Completing the square for a quartic-plus-sextic potential on the line

(a) A particle on the line has H = −d²/dx² + V with V = 2x⁶ + x⁴ (ħ²/2m = 1). E₀ is its lowest energy. Bound E₀ from below by factorizing H, and from above by a trial state.
(b) As in (a), with V = 2x⁶ + 9x⁴.

Bounds are rounded outwards (lower ones down, upper ones up). Gaps, and the percentages by which bounds miss, come from the rounded numbers as printed.

(a) The ground state has no node, so work among even states. By symmetry all formulas are written for x > 0.

For real W(x), integrating ‖ψ′ + Wψ‖² by parts gives H = A†A + U, with A = d/dx + W and U = V + W′ − W² (W(0) = 0 leaves no boundary term). As A†A ≥ 0, E₀ ≥ inf U, and a number lies under U if the difference can be written with no negative term.

With W = ax, U = 2x⁶ + x⁴ − a²x² + a, and inf U is largest near a = 1.29. For W = x,
  W′ = 1 and W² = x²
  U = 2x⁶ + x⁴ − x² + 1
  U − 5/6 = 2x⁶ + x⁴ − x² + 1/6 = 2x²(x² − 1/4)² + 2(x² − 9/32)² + 13/1536 ≥ 0
so E₀ ≥ 5/6 > 0.833.

With W = bx³ + ax, U = (2 − b²)x⁶ + (1 − 2ab)x⁴ + (3b − a²)x² + a, and inf U is largest near a = 1.46 and b = 0.911. For W = 9x³/10 + 22x/15,
  W′ = 27x²/10 + 22/15 and W² = 81x⁶/100 + 66x⁴/25 + 484x²/225
  U = 119x⁶/100 − 41x⁴/25 + 247x²/450 + 22/15
  U − 291/200 = 119x⁶/100 − 41x⁴/25 + 247x²/450 + 7/600 = (119/100)x²(x² − 7/10)² + (13/500)(x² − 2/3)² + 41x²/90000 + 1/9000 ≥ 0
so E₀ ≥ 291/200 = 1.455.

Upper bound. The mean energy of any trial state is at least E₀. The state ψ = e^(−ax²/2) has ⟨xⁿ⁺²⟩/⟨xⁿ⟩ = (n + 1)/(2a), and kinetic energy a/2. So ⟨H⟩ = a/2 + 15/(4a³) + 3/(4a²), which has a minimum near a = 2.33, and a = 5/2 gives E₀ ≤ 5/4 + 6/25 + 3/25 = 161/100 = 1.61.

A more flexible state does better. Take ψ = (1 + 5x²/4)φ with φ = e^(−15x²/8), so that ψ′/φ = −75x³/16 − 5x/4. Averaging over the normalized φ², ⟨xⁿ⁺²⟩/⟨xⁿ⟩ = 2(n + 1)/15, so ⟨x²⟩ = 2/15, ⟨x⁴⟩ = 4/75, ⟨x⁶⟩ = 8/225, ⟨x⁸⟩ = 112/3375 and ⟨x¹⁰⟩ = 224/5625. Then
  norm = ⟨25x⁴/16 + 5x²/2 + 1⟩ = 1/12 + 1/3 + 1 = 17/12
  kinetic = ⟨5625x⁶/256 + 375x⁴/32 + 25x²/16⟩ = 25/32 + 5/8 + 5/24 = 155/96
  potential = ⟨25x¹⁰/8 + 105x⁸/16 + 9x⁶/2 + x⁴⟩ = 28/225 + 49/225 + 4/25 + 4/75 = 5/9
and E₀ ≤ (155/96 + 5/9)/(17/12) = 625/408 < 1.532.

So 1.455 ≤ E₀ ≤ 1.532, a gap of 5.1% of the zero-point energy. Numerically (uncertified) E₀ ≈ 1.5202. On the same scale the lower bounds 0.833 and 1.455 miss it by 45% and 4.3%, and the upper bounds 1.610 and 1.532 by 5.9% and 0.78%. In the numerical state, and for the last W, ⟨A†A⟩ makes up 5% of E₀ − 291/200 and ⟨U − 291/200⟩ the other 95%.

(b) With W = ax, U = 2x⁶ + 9x⁴ − a²x² + a, and inf U is largest near a = 2.13. For W = 2x,
  W′ = 2 and W² = 4x²
  U = 2x⁶ + 9x⁴ − 4x² + 2
  U − 3/2 = 2x⁶ + 9x⁴ − 4x² + 1/2 = 8(x² − 1/4)² + 2x⁶ + x⁴ ≥ 0
so E₀ ≥ 3/2 = 1.5.

With W = bx³ + ax, U = (2 − b²)x⁶ + (9 − 2ab)x⁴ + (3b − a²)x² + a, and inf U is largest near a = 2.29 and b = 1.41. For W = 7x³/5 + 9x/4,
  W′ = 21x²/5 + 9/4 and W² = 49x⁶/25 + 63x⁴/10 + 81x²/16
  U = x⁶/25 + 27x⁴/10 − 69x²/80 + 9/4
  U − 87/40 = x⁶/25 + 27x⁴/10 − 69x²/80 + 3/40 = (1587/640)(x² − 4/23)² + x⁶/25 + 141x⁴/640 ≥ 0
so E₀ ≥ 87/40 = 2.175.

Upper bound. The state ψ = e^(−ax²/2) has ⟨xⁿ⁺²⟩/⟨xⁿ⟩ = (n + 1)/(2a), and kinetic energy a/2. So ⟨H⟩ = a/2 + 15/(4a³) + 27/(4a²), which has a minimum near a = 3.24, and a = 3 gives E₀ ≤ 3/2 + 5/36 + 3/4 = 43/18 < 2.389.

A more flexible state does better. Take ψ = (1 + 7x²/4)φ with φ = e^(−21x²/8), so that ψ′/φ = −147x³/16 − 7x/4. Averaging over the normalized φ², ⟨xⁿ⁺²⟩/⟨xⁿ⟩ = 2(n + 1)/21, so ⟨x²⟩ = 2/21, ⟨x⁴⟩ = 4/147, ⟨x⁶⟩ = 40/3087, ⟨x⁸⟩ = 80/9261 and ⟨x¹⁰⟩ = 160/21609. Then
  norm = ⟨49x⁴/16 + 7x²/2 + 1⟩ = 1/12 + 1/3 + 1 = 17/12
  kinetic = ⟨21609x⁶/256 + 1029x⁴/32 + 49x²/16⟩ = 35/32 + 7/8 + 7/24 = 217/96
  potential = ⟨49x¹⁰/8 + 553x⁸/16 + 67x⁶/2 + 9x⁴⟩ = 20/441 + 395/1323 + 1340/3087 + 12/49 = 9473/9261
and E₀ ≤ (217/96 + 9473/9261)/(17/12) < 2.318.

So 2.175 ≤ E₀ ≤ 2.318, a gap of 6.2% of the zero-point energy. Numerically (uncertified) E₀ ≈ 2.3110. On the same scale the lower bounds 1.500 and 2.175 miss it by 35% and 5.9%, and the upper bounds 2.389 and 2.318 by 3.4% and 0.30%. In the numerical state, and for the last W, ⟨A†A⟩ makes up 5% of E₀ − 87/40 and ⟨U − 87/40⟩ the other 95%.